Is Seidl's plan optimal for three electrons with a softened Coulomb repulsion?

On a continuous line, the unit cells from x = 0 to 11 have constant densities ρ = A 0.4, B 0.4, C 0.2, D 0.1, E 0.2, F 0.3, G 0.4, H 0.4, J 0.3, K 0.2, L 0.1. Pairs at distance d repel with w = 1/√(d² + 12.25). V is the least mean repulsion of any plan, a joint distribution of the 3 positions with density ρ.

Bounds on V are rounded outwards (lower ones down, upper ones up), and percentages come from the printed numbers. Numbers after “at least” are rounded down, and those after “within” up, as is the constant κ.

With ∫xρ = 15.3 and ∫x²ρ = 107.00, the mean d² of a pair is at most (107.00 − 234.09/3) ≈ 29.0, which would need a fixed centre of mass. As w is falling and convex in d², V ≥ 0.467.

The running totals of ρ are 0.4, 0.8, 1, 1.1, 1.3, 1.6, 2, 2.4, 2.7, 2.9, 3. Seidl's plan puts particles where they reach t, t + 1 and t + 2, for t uniform in (0, 1), moving linearly through
t | positions | repulsion, at the unrounded positions
0 | 0, 3, 7 | 0.533
0.1 | 0.25, 4, 7.25 | 0.532
0.3 | 0.75, 5, 7.75 | 0.534
0.4 | 1, 5.33, 8 | 0.535
0.6 | 1.5, 6, 8.67 | 0.528
0.7 | 1.75, 6.25, 9 | 0.524
0.8 | 2, 6.5, 9.5 | 0.513
0.9 | 2.5, 6.75, 10 | 0.512
1 | 3, 7, 11 | 0.491
Integrating over t gives V ≤ 0.5253219. The plan would be optimal if w were convex in d, but w is concave below d ≈ 2.47. The tangent at d = 4.46 stays under w down to 0, and using it on that stretch makes w convex and gives V ≥ 0.5198718. The two differ because neighbours come within 2.67.

A plan on cell centres becomes a continuous one, with the same distances, when all particles slide together across their cells. This one gives V ≤ 0.5262:
probability | cells | d | repulsion, rounded
0.1 | ADH | 3, 7, 4 | 0.21693 + 0.12778 + 0.18814 = 0.53285
0.2 | AEH | 4, 7, 3 | 0.18814 + 0.12778 + 0.21693 = 0.53285
0.1 | AFJ | 5, 8, 3 | 0.16385 + 0.11452 + 0.21693 = 0.49530
0.2 | BFJ | 4, 7, 3 | 0.18814 + 0.12778 + 0.21693 = 0.53285
0.1 | BGH | 5, 6, 1 | 0.16385 + 0.14396 + 0.27472 = 0.58253
0.1 | BGK | 5, 8, 3 | 0.16385 + 0.11452 + 0.21693 = 0.49530
0.1 | CGK | 4, 7, 3 | 0.18814 + 0.12778 + 0.21693 = 0.53285
0.1 | CGL | 4, 8, 4 | 0.18814 + 0.11452 + 0.18814 = 0.49080

For a lower bound, take any plan and round each coordinate up or down at random, independently and without bias, to a mesh of spacing h. That adds a variance of h²/6 on average, so if w″ ≤ κ the repulsion rises by at most κh²/6 for each pair, or κh²/2 in all. Here w″ peaks at d² = 18.375, and κ = 0.00473 suffices. Whatever the plan, each cell's weight goes equally to its ends, giving node occupations m. So for any potential u on the nodes, the rounded plan costs at least the mesh bound, Σmu + min(repulsion − Σu), minimized over all their configurations. For h = 1, with an optimal u rounded:
x = 0, 1, 2, 3, 4, 5, 6, 7, 8, 9, 10, 11: m = 0.2, 0.4, 0.3, 0.15, 0.15, 0.25, 0.35, 0.4, 0.35, 0.25, 0.15, 0.05; u = 0.042, 0.0796, 0.1181, 0.1602, 0.1557, 0.1602, 0.1637, 0.1634, 0.1258, 0.0838, 0.0418, 0
Rounded down, Σmu is 0.35701 and the minimum is 0.16714, with particles at 3, 6 and 10.

Finer meshes, with upper bounds from sliding plans across cells of side h (the best of which stands for V in gap/V), give
h | nodes | mesh bound | κh²/2, rounded up | V ≥ | V ≤ | gap/V | time
1 | 12 | 0.5241 | 0.0024 | 0.5217 | 0.5262 | 0.86% | 0.02 s
1/2 | 23 | 0.52428 | 0.00060 | 0.52368 | 0.52505 | 0.26% | 0.01 s
1/4 | 45 | 0.524466 | 0.000148 | 0.524318 | 0.524556 | 0.045% | 0.03 s
1/8 | 89 | 0.524468 | 0.000037 | 0.524431 | 0.524502 | 0.014% | 0.1 s
1/16 | 177 | 0.5244714 | 0.0000093 | 0.5244621 | 0.5244823 | 0.0039% | 0.4 s
1/32 | 353 | 0.5244736 | 0.0000024 | 0.5244712 | 0.5244752 | 0.00076% | 3 s

In the finest mesh plan, particles come as close as 0.031, and the centre of mass has variance 0.76, against 0.90 in Seidl's. A particle's mean distance to its nearest neighbour, by its cell, is (uncertified)
cell | A | B | C | D | E | F | G | H | J | K | L
Seidl's plan | 3.92 | 4.46 | 4.25 | 3.29 | 3.00 | 2.68 | 3.08 | 3.08 | 2.68 | 3.00 | 3.62
mesh plan | 3.92 | 4.60 | 3.97 | 3.36 | 3.28 | 3.04 | 2.56 | 2.60 | 3.04 | 3.28 | 3.91

The best of these bounds are 0.5244712 ≤ V ≤ 0.5244752, so Seidl's plan is too high by at least 0.16%. Changing the range in w = 1/√(d² + s), and taking the better of the mesh h = 1/16 and the bounds from Seidl's plan:
s | V ≥ | V ≤ | Seidl's plan | which is
1 | 0.6904 | 0.6905 | 0.6905 | optimal, as the tangent at d = 1.28 leaves w unchanged at all its distances
4 | 0.6286 | 0.6287 | 0.6287 | optimal, as the tangent at d = 2.55 leaves w unchanged at all its distances
30.25 | 0.41151 | 0.41153 | 0.41447 | too high by at least 0.71%
110.25 | 0.256637 | 0.256640 | 0.258481 | too high by at least 0.71%